Relaxation rate of a kinetically constrained three-state chain

In equilibrium the sites of an infinite chain independently hold 0, 1 or 2, with probabilities 1/2, 1/4 and 1/4. Site i is redrawn at rate 1 in the surroundings ·0, ·1 (the dot is site i), and is frozen otherwise. Bound the generator's gap Δ.

All bounds are rounded outwards (lower ones down, upper ones up). The percentage width comes from the printed bounds, as does the percentage after “at least”, which is rounded down.

Minus the generator is H = Σhᵢ, where hᵢ = g(1 − average over site i), and the rate g depends on the context, which is written with a dot for that site. A site with 1 on its right is always mobile, so that string can spread to free any site, and only constants are invariant.

On 2 free sites (in parentheses) between fixed ones, the nonzero blocks of H are
(00,01,02,10,11,12,20,21,22)0 (and 1 more with this spectrum): [[4,−1,−1,−1,0,0,−1,0,0], [−2,5,−1,0,−1,0,0,−1,0], [−2,−1,3,0,0,0,0,0,0], [−2,0,0,5,−1,−1,−1,0,0], [0,−2,0,−2,6,−1,0,−1,0], [0,0,0,−2,−1,3,0,0,0], [−2,0,0,−1,0,0,5,−1,−1], [0,−2,0,0,−1,0,−2,6,−1], [0,0,0,0,0,0,−2,−1,3]]/4, eigenvalues 0, 1/2 (×2), 1 (×2), 3/2 (×2), 2 (×2)
(00,10,20)2 (and 1 more with this spectrum): [[2,−1,−1], [−2,3,−1], [−2,−1,3]]/4, eigenvalues 0, 1 (×2)

A short certificate, checked exactly, is M = 0.5{h₁,h₂} + 0.5{h₂,h₃} + {h₁,h₃} + 0.2h₁ + 0.45h₂ + 0.25h₃ ≥ 0, with h² = h. The anticommutators have total weight 1 at each distance up to 2, as in H², and farther terms commute and have products ≥ 0. So the translates of M add up to at most H² − 0.1H, and Δ ≥ 0.1.

Upper bounds. A test function Σₓe^(ikx)uₓ gives Δ ≤ f/S, its Dirichlet form over its variance, per site. Below, [w] is 1 where the string w occurs and 0 elsewhere. For u = [222] at k = 0, f sums probability × rate × |change|² over one direction of each move that contributes: 22(2→0)0 1/128 × 1/2 × 1; 22(2→0)1 1/256 × 1/2 × 1; 22(2→1)0 1/128 × 1/4 × 1; 22(2→1)1 1/256 × 1/4 × 1. S is the Fourier sum of the covariances at all distances. The best few distinct bounds from each length of string, with k the best multiple of π/2 or π/3 for each u:
u | mean | covariance at distance 0, 1, … | k | S | f | Δ ≤
[0] | 1/2 | 1/4 | 0 | 1/4 | 3/16 | 3/4
[02] | 1/8 | 7/64, −1/64 | π | 9/64 | 9/128 | 1/2
[22] | 1/16 | 15/256, 3/256 | 0 | 21/256 | 9/256 | 3/7
[022] | 1/32 | 31/1024, −1/1024, −1/1024 | π/2 | 33/1024 | 9/512 | 6/11
[222] | 1/64 | 63/4096, 15/4096, 3/4096 | 0 | 99/4096 | 9/1024 | 4/11
Optimizing u on 1, 2, 3, 4, 5 sites (2, 6, 18, 54, 162 parameters, 0.1 s) gives Δ ≤ 3/4, 0.425, 0.321, 0.273, 0.247.

Lower bounds. Let εₘ be the least nonzero level of m consecutive terms with the worst fixed boundary. Terms more than 1 apart commute, so their products are ≥ 0, and ‖h‖ ≤ 1. Squaring the block and adding its translates, as Knabe did, then gives Δ ≥ (mεₘ − 1)/(m − 1). Gosset and Mozgunov's weights j(m + 1 − j) on the terms give (35/32)(ε₅ − 1/7) at m = 5. More flexibly, a semidefinite program makes Σᵢⱼhᵢhⱼ/(m − |i − j|) − γΣhᵢ/m + Y⊗1 − 1⊗Y ≥ 0 on the block, where Y acts on the excited states of m − 1 terms, within each class of strings that they connect. Over all translates Y cancels and only distant products are missing, so H² ≥ γH and Δ ≥ γ.
m | largest matrix | εₘ ≥ | that boundary | Knabe | Gosset–Mozgunov | unknowns in Y | γ | seconds
2 | 9 | 1/2 | …0 | none | none | 6 | none | 0.01
3 | 27 | 0.3486 | …0 | 0.0229 | 0.0675 | 78 | 0.155 | 0.06
4 | 81 | 0.2868 | …0 | 0.0490 | 0.103 | 780 | 0.171 | 0.5
5 | 243 | 0.2543 | …0 | 0.0678 | 0.121 | 7260 | 0.175 | 67

What mattered at m = 4. Each version of that inequality is limited by a worst block state (uncertified), whose products at distance 0, 1, … add up to about the best γ, in units of its energy. With Y = 0 it has 14, 36, 36, 14% of its energy on successive terms (averaged over degenerate states), whereas Y forces equal shares.
version | % of its energy in the leading contexts | products by distance | γ
Y = 0 | ·0: 64, ·1: 36 | 1.0000, −0.9709, 0.0356, 0.0011 | 0.0657
no products beyond distance 1 | ·0: 67, ·1: 33 | 1.0000, −0.9246 | 0.0754
full | ·0: 67, ·1: 33 | 1.000, −0.870, 0.038, 0.004 | 0.171

So 0.175 ≤ Δ ≤ 0.247, a width of 29% of the upper bound. The level ε₅ exceeds Δ by at least 2.9%.